Testing a bound from the variance for a linear rotor in an axial field

(a) A linear rotor has H = L² + V with V = −4 cos θ, in units of its rotational constant. E₀ is its lowest energy. The ground state has no node, so work among functions of θ alone. Here ∇²ψ = ψ″ + ψ′ cot θ, with weight sin θ. With c = cos θ ∈ [−1, 1], V = −4c. The state ψ = 1 − c has mean energy η and variance σ². Let C = η − σ. Prove or refute the claim E₀ ≥ C.
(b) As in (a), with V = −10 cos θ (which becomes −10c).

Bounds are rounded outwards (lower ones down, upper ones up), and in the proof C is rounded towards E₀. Gaps and percentages come from the rounded numbers as printed.

(a) For ψ = 1 − c, (H − 2)ψ = 4c² − 4c − 2. Averaging over the normalized measure, ⟨cⁿ⁺²⟩/⟨cⁿ⟩ = (n + 1)/(n + 3) and odd moments vanish, so ⟨c²⟩ = 1/3 and ⟨c⁴⟩ = 1/5. Then
  ‖ψ‖² = ⟨c² − 2c + 1⟩ = 1/3 + 1 = 4/3
  (ψ, (H − 2)ψ) = ⟨−4c³ + 8c² − 2c − 2⟩ = 8/3 − 2 = 2/3
  ‖(H − 2)ψ‖² = ⟨16c⁴ − 32c³ + 16c + 4⟩ = 16/5 + 4 = 36/5
so η = 2 + (2/3)/(4/3) = 5/2 and σ² = (36/5)/(4/3) − (1/2)² = 103/20. So C = 5/2 − √(103/20) = 5/2 − √515/10 > 0.230. Some point of the spectrum lies within σ of η, but it need not be the lowest.

Take ψ = 1 + c, so that ψ′ = −sin θ. Averaging over the normalized measure, ⟨cⁿ⁺²⟩/⟨cⁿ⟩ = (n + 1)/(n + 3) and odd moments vanish, so ⟨c²⟩ = 1/3. Then
  norm = ⟨c² + 2c + 1⟩ = 1/3 + 1 = 4/3
  kinetic = ⟨−c² + 1⟩ = −1/3 + 1 = 2/3
  potential = ⟨−4c³ − 8c² − 4c⟩ = −8/3
and E₀ ≤ (2/3 − 8/3)/(4/3) = −3/2 = −1.5. That is less than C, so the claim is false.

A valid lower bound. For real W(θ), integrating ‖ψ′ + Wψ‖² by parts gives H = A†A + U, with A = d/dθ + W and U = V + div W − W², where div W = W′ + W cot θ. As A†A ≥ 0, E₀ ≥ inf U, and a number lies under U if the difference can be written with no negative term. With W = (bc + a) sin θ, U = b²c⁴ + 2abc³ + (a² − b² + 3b)c² + (−2ab + 2a − 4)c − a² − b, and inf U is largest near a = 1.38 and b = −0.250. For W = (139/100 − 13c/50) sin θ,
  div W = −39c²/50 + 139c/50 + 13/50 and W² = −169c⁴/2500 + 1807c³/2500 − 3729c²/2000 − 1807c/2500 + 19321/10000
  U = 169c⁴/2500 − 1807c³/2500 + 2169c²/2000 − 1243c/2500 − 16721/10000
  U + 7/4 = (c − 1/3)²[(1 − c)(1144/1875 − 169c/2500) + 451/30000] + (1139/135000 − 691c/135000) ≥ 0
so E₀ ≥ −7/4 = −1.75.

So −1.750 ≤ E₀ ≤ −1.500, a gap of 11% of the zero-point energy (2.30). Numerically (uncertified) E₀ ≈ −1.7049. On the same scale the lower bound misses it by 2.0%, and the upper by 8.9%. C ≈ 0.2306 lies above the numerical E₀ by 84% of that scale. The next level in this sector is near 2.60, against η ≈ 2.50.

(b) For ψ = 1 − c, (H − 6)ψ = 10c² − 6c − 6. Averaging over the normalized measure, ⟨cⁿ⁺²⟩/⟨cⁿ⟩ = (n + 1)/(n + 3) and odd moments vanish, so ⟨c²⟩ = 1/3 and ⟨c⁴⟩ = 1/5. Then
  ‖ψ‖² = ⟨c² − 2c + 1⟩ = 1/3 + 1 = 4/3
  (ψ, (H − 6)ψ) = ⟨−10c³ + 16c² − 6⟩ = 16/3 − 6 = −2/3
  ‖(H − 6)ψ‖² = ⟨100c⁴ − 120c³ − 84c² + 72c + 36⟩ = 20 − 28 + 36 = 28
so η = 6 + (−2/3)/(4/3) = 11/2 and σ² = 28/(4/3) − (1/2)² = 83/4. So C = 11/2 − √(83/4) = 11/2 − √83/2 > 0.94.

Take ψ = 1 + 2c, so that ψ′ = −2 sin θ. Averaging over the normalized measure, ⟨cⁿ⁺²⟩/⟨cⁿ⟩ = (n + 1)/(n + 3) and odd moments vanish, so ⟨c²⟩ = 1/3. Then
  norm = ⟨4c² + 4c + 1⟩ = 4/3 + 1 = 7/3
  kinetic = ⟨−4c² + 4⟩ = −4/3 + 4 = 8/3
  potential = ⟨−40c³ − 40c² − 10c⟩ = −40/3
and E₀ ≤ (8/3 − 40/3)/(7/3) = −32/7 < −4.57. That is less than C, so the claim is false.

A valid lower bound. With W = (bc + a) sin θ, U = b²c⁴ + 2abc³ + (a² − b² + 3b)c² + (−2ab + 2a − 10)c − a² − b, and inf U is largest near a = 2.43 and b = −0.470. For W = (61/25 − 12c/25) sin θ,
  div W = −36c²/25 + 122c/25 + 12/25 and W² = −144c⁴/625 + 1464c³/625 − 3577c²/625 − 1464c/625 + 3721/625
  U = 144c⁴/625 − 1464c³/625 + 2677c²/625 − 1736c/625 − 3421/625
  U + 152/25 = (1 − c)[(c − 1/2)²(1511/1250 − 144c/625) + (841/1250)(c − 39/58)²] ≥ 0
so E₀ ≥ −152/25 = −6.08.

So −6.08 ≤ E₀ ≤ −4.57, a gap of 38% of the zero-point energy (3.96). Numerically (uncertified) E₀ ≈ −6.045. On the same scale the lower bound misses it by 0.88%, and the upper by 37%. C ≈ 0.945 lies above the numerical E₀ by 177% of that scale. The next level in this sector is near 1.72, against η ≈ 5.50.